Is there a bond in the 7iφ state of an electron and the charges 1 and 0.5?

An electron in ℝ³ has H = −½Δ − 1/r_A − 0.5/r_B in atomic units, with A and B fixed R apart. In ξ = (r_A+r_B)/R and η = (r_B−r_A)/R, the level that becomes 7i in the united atom, 7iφ, has axial angular momentum m = 3, no node in ξ and 3 nodes in η. With its energy E(R), does W = E + 0.5/R have a well, or dip under its limit at infinite R?

Bounds are rounded outwards (lower ones down, upper ones up), with the well's depth rounded down and distances after "good to" up. The percentage comes from the printed numbers.

4fφ, 5gφ, 6hφ and 7iφ never cross, so at large R they end at −1/32 (n = 4 on A), −1/50 (n = 5 on A), −1/72 (n = 6 on A) and −1/98 (n = 7 on A), 7iφ with parabolic numbers n₁ = 0, n₂ = 3. There W ≈ −1/98 − 63/(4R²) − 147/(2R³) (uncertified), which attracts at long range through the n = 7 state's dipole in the field of charge 0.5.

With E = −2p²/R², 2r_Ar_B(H−E) is the sum of X = −∂(ξ²−1)∂ + 9/(ξ²−1) + p²(ξ²−1) − 1.5Rξ on ξ > 1 and Y = −∂(1−η²)∂ + 9/(1−η²) + p²(1−η²) − 0.5Rη on |η| < 1. X's lowest eigenvalue α and Y's fourth β grow with p and cancel at the level, so 7iφ lies above a trial energy exactly when α + β > 0 there. On Laguerre and Legendre series, X and Y are diagonal plus a sum of squares. Dropping the squares beyond a cut gives exact floors under α and β, and zeroing the coefficients beyond it gives ceilings.
An uncertified scan of the curve suggests three distances, and their energies the trial value W = −0.01365, where p² = 0.25R + 0.006825R²:
R = 60, p² ≈ 39.570: α ≥ −67.81 and β ≥ 67.97, so α + β ≥ 0.16.
R = 80, p² ≈ 63.680: α ≤ −85.5 and β ≤ 85.2, so α + β ≤ −0.3.
R = 100, p² ≈ 93.250: α ≥ −103 and β ≥ 107, so α + β ≥ 4.
So W is under −0.01365 at 80 but above it at 60 and 100, and has a minimum between. Shorter cuts at N Laguerre and L Legendre terms show how many that takes:
N | L | W(60) ≥ | W(80) ≤ | W(100) ≥ | well? | time
2 | 5 | −0.02045 | −0.01212 | −0.03309 | undecided | 5 ms
2 | 7 | −0.01544 | −0.01332 | −0.02133 | undecided | 5 ms
2 | 9 | −0.01436 | −0.01363 | −0.01347 | undecided | 5 ms
3 | 11 | −0.01362 | −0.01372 | −0.01297 | yes | 5 ms
3 | 13 | −0.01362 | −0.01372 | −0.01290 | yes | 5 ms
4 | 15 | −0.01361 | −0.01372 | −0.01289 | yes | 6 ms

Closer triples narrow it. W(72) is at least 1.2×10⁻⁷ under W(70) and 1.3×10⁻⁵ under W(74). W(71) is at least 8.1×10⁻⁸ under W(70.8) and 6.4×10⁻⁸ under W(71.2). So a minimum lies within 0.2 of 71, where W ≤ −0.01386.

Here are more enclosures along 7iφ. The kinetic energy T, and W's slope, which the virial theorem gives as −(W+T)/R from unrounded values, are uncertified.
R | E | W + 1/98 | T | slope
43 | [−0.02314, −0.02313] | [−0.00131, −0.00129] | 0.0211 | −0.00022
57 | [−0.02220, −0.02219] | [−0.00323, −0.00321] | 0.0175 | −7.1×10⁻⁵
72 | [−0.02081, −0.02080] | [−0.00367, −0.00365] | 0.0136 | 4×10⁻⁶
89 | [−0.01903, −0.01902] | [−0.00321, −0.00319] | 0.00955 | 4.3×10⁻⁵
110 | [−0.01697, −0.01696] | [−0.00223, −0.00221] | 0.00752 | 4.5×10⁻⁵
180 | [−0.01350, −0.01349] | [−0.00052, −0.00050] | 0.00962 | 6.1×10⁻⁶
250 | [−0.01247, −0.01246] | [−0.00027, −0.00025] | 0.00993 | 2.1×10⁻⁶

To cover the gaps between these points, note that the product RE falls as R grows, with slope −T. So a floor under E at R keeps W ≥ −0.017 inwards as far as (RE + 0.5)/(−0.017):
E(250) ≥ −0.0125 gives RW ≥ −2.625, good to 155.
E(155) ≥ −0.0143 gives RW ≥ −1.7165, good to 101.
E(101) ≥ −0.0178 gives RW ≥ −1.2978, good to 77.
E(77) ≥ −0.0203 gives RW ≥ −1.0631, good to 63.
E(63) ≥ −0.0217 gives RW ≥ −0.8671, good to 52.
E(52) ≥ −0.0226 gives RW ≥ −0.6752, good to 40.
E(40) ≥ −0.0233 gives RW ≥ −0.432, good to 26.
E(26) ≥ −0.0235 gives RW ≥ −0.111, good to 7.
E(7) ≥ −0.0231 gives RW ≥ 0.3383, good to 0.
That is 9 steps. W ≥ −0.0145 takes 19 steps (0.1 s). W ≥ −0.01395 takes 51 steps (0.3 s).

So the least W for R ≤ 250 is in [−0.01395, −0.01386], a gap of 2.5% of the depth 0.00365 that comes next. 7iφ is bound by at least 0.00365 hartree (0.099 eV) against −1/98. Multiplying both charges by t, at R/t, multiplies E by t² and the repulsion by t³, so it stays bound for t < 1 + 0.00365×71/0.5, which is at least 1.51.